Boundary terms in a cluster bound for the infinite-U Hubbard model on a two-dimensional net with hexagons, 8-rings and five sites per cell at n = 2/5

Spin-½ electrons move on an infinite two-dimensional lattice with sites A, B, C, D and E in each cell, and the operators c are projected so that no site is doubly occupied. Each cell's bonds, with the far end's cell offset in brackets, are of three types:
  α: A–B, D–B(1,1)
  β: A–C, D–E, A–C(1,0), D–E(1,0)
  γ: A–D
Coordination numbers are 4 for A and D, and 2 for B, C and E.

  H = −Σ_bonds t T_ij,

with T_ij = Σ_σ (c†_iσ c_jσ + h.c.) and n_i = n_i↑ + n_i↓. Here t = 1. There are n = 2/5 electrons per site, or 2 per cell, and e is the ground-state energy per site.

Take the cluster A00 B00 D00 A10 C10, with sites numbered 1 to 5 in that order. Sites are named by position, so B10 is site B of cell (1,0). Which equalities between the means of equivalent operators raise its lower bound on e most, starting from equal weights?

Bounds are rounded outwards (lower ones down, upper ones up). Gaps and percentages come from the printed numbers.

Averaging a ground state over the lattice's symmetries keeps its energy and gives equivalent terms equal means. The equivalent sites are A ~ D and C ~ E. So if a cluster operator h has the same total coefficient, for each type of term, as one cell of H − μ Σ n_i, then 5e − 2μ = ⟨h⟩, which is at least the lowest level λ of h over all sectors of particle number and Sᶻ. Each bound has its own best μ, and a cluster's means refer to a mixture of the lowest states of h with the right density. The cluster has the bonds α 12, β 15 45, γ 13. Equal weights give
  h = −2(T_12 + T_15 + T_45) − T_13 − μ[(2/3)(n_1 + n_3 + n_4) + n_2 + 2 n_5],
and e ≥ −0.9373 at μ ≈ −0.63. The largest sector has 30 states. Some of the means that should agree are (uncertified)
  T_15 0.453, T_45 0.858;
  n_1 0.518, n_3 0.154, n_4 0.555.

Upper bounds come from trial states. Uncorrelated sites, filled at random, have energy 0. A Fermi sea with one fixed spin direction on each site (a net spin of 0.20 per site) gives e ≤ −0.6843. Separate strips holding 13/14 of the bonds, in matrix-product states of bond dimension 50, give e ≤ −0.6546. A gap is the distance from a lower bound to −0.6843, relative to the energy 0.6843 gained over the uncorrelated sites.

If operators F and G are equivalent in the lattice, a multiple of F − G may be added to h, and the best one forces ⟨F⟩ = ⟨G⟩. We write S_i for the spin at i and S_ij = ½ c†_i σ c_j + h.c. (σ being the Pauli matrices). For the five types of operator whose means disagree most, among simple ones on up to three orbitals, imposing just the most violated relation gives
  T_45 − T_15, with mean 0.405: e ≥ −0.9014;
  n_4 − n_3, with mean 0.401: e ≥ −0.9117;
  n_1 T_45 − n_4 T_15, with mean 0.209: e ≥ −0.9175;
  S_4·S_15 − S_1·S_45, with mean 0.157: e ≥ −0.9309;
  n_1 n_5 − n_4 n_5, with mean 0.120: e ≥ −0.9175.
Each step below makes such trials and keeps the best, reoptimizing all coefficients. An arrow is a translation, and ~ another symmetry.
step | F | G | their sites | ⟨F⟩, ⟨G⟩ before | both after | lower bound | its rise as a share of the starting gap
1 | T_45 | T_15 | A10 C10 ~ A00 C10 | 0.858, 0.453 | 0.666 | −0.9014 | 14%
2 | n_1 | n_3 | A00 ~ D00 | 0.515, 0.249 | 0.452 | −0.8864 | 5.9%
3 | S_4·S_5 | S_1·S_5 | A10 C10 ~ A00 C10 | −0.036, −0.070 | −0.055 | −0.8829 | 1.4%
4 | n_1 | n_4 | A00 → A10 | 0.438, 0.435 | 0.437 | −0.8829 | 0%

Step 3 brings in operators that h did not contain. Rounded to three decimals, the final certificate, at μ = −0.45, adds to h
  0.617(T_45 − T_15) + 0.559(n_1 − n_3) + 0.69(S_4·S_5 − S_1·S_5) + 0.098(n_1 − n_4).
With 0, 1, 2, … electrons the lowest levels are about 0.00, −2.84, −3.514, −3.514, −2.49, 1.65. The proved minimum gives e ≥ [−3.5143 − 0.45 × 2]/5 ≥ −0.8829.

Optimizing the weights of H's terms imposes 3 relations and gives −0.8831. Whole families add to that:
family | more relations | lower bound | share of that gap closed
+ S_i·S_j | 1 | −0.8829 | 0.1%
+ S_k·S_ij | 1 | −0.8829 | 0.1%
+ n_k S_i·S_j | 1 | −0.8830 | 0.1%
+ the families on up to two orbitals together | 2 | −0.8829 | 0.1%
+ the families on up to three orbitals together | 5 | −0.8829 | 0.1%
The single families' largest mismatches at the optimized weights are S_4·S_5 −0.052 against S_1·S_5 −0.055; S_4·S_15 −0.165 against S_1·S_45 −0.170; n_1 S_4·S_5 0.000 against n_4 S_1·S_5 −0.0005.
The families n_i n_j and n_k T_ij, with two relations in all, gain next to nothing alone and have no row. The last row took <0.1 s from a warm start, and the four chosen relations reach 100% of its gain over their starting point.

The gap 0.1986 of the best bound splits among the terms of H by the difference of their uncertified means:
term | coefficient per site | mean in the bound | in the best trial state | part of the gap
T_ij on α bonds | −0.4 | 0.629 | 0.501 | 0.051
T_ij on β bonds | −0.8 | 0.651 | 0.521 | 0.104
T_ij on γ bonds | −0.2 | 0.554 | 0.335 | 0.044

Result: −0.8829 ≤ e ≤ −0.6843, a gap of 29%. The lower bound comes from step 4, as worked above.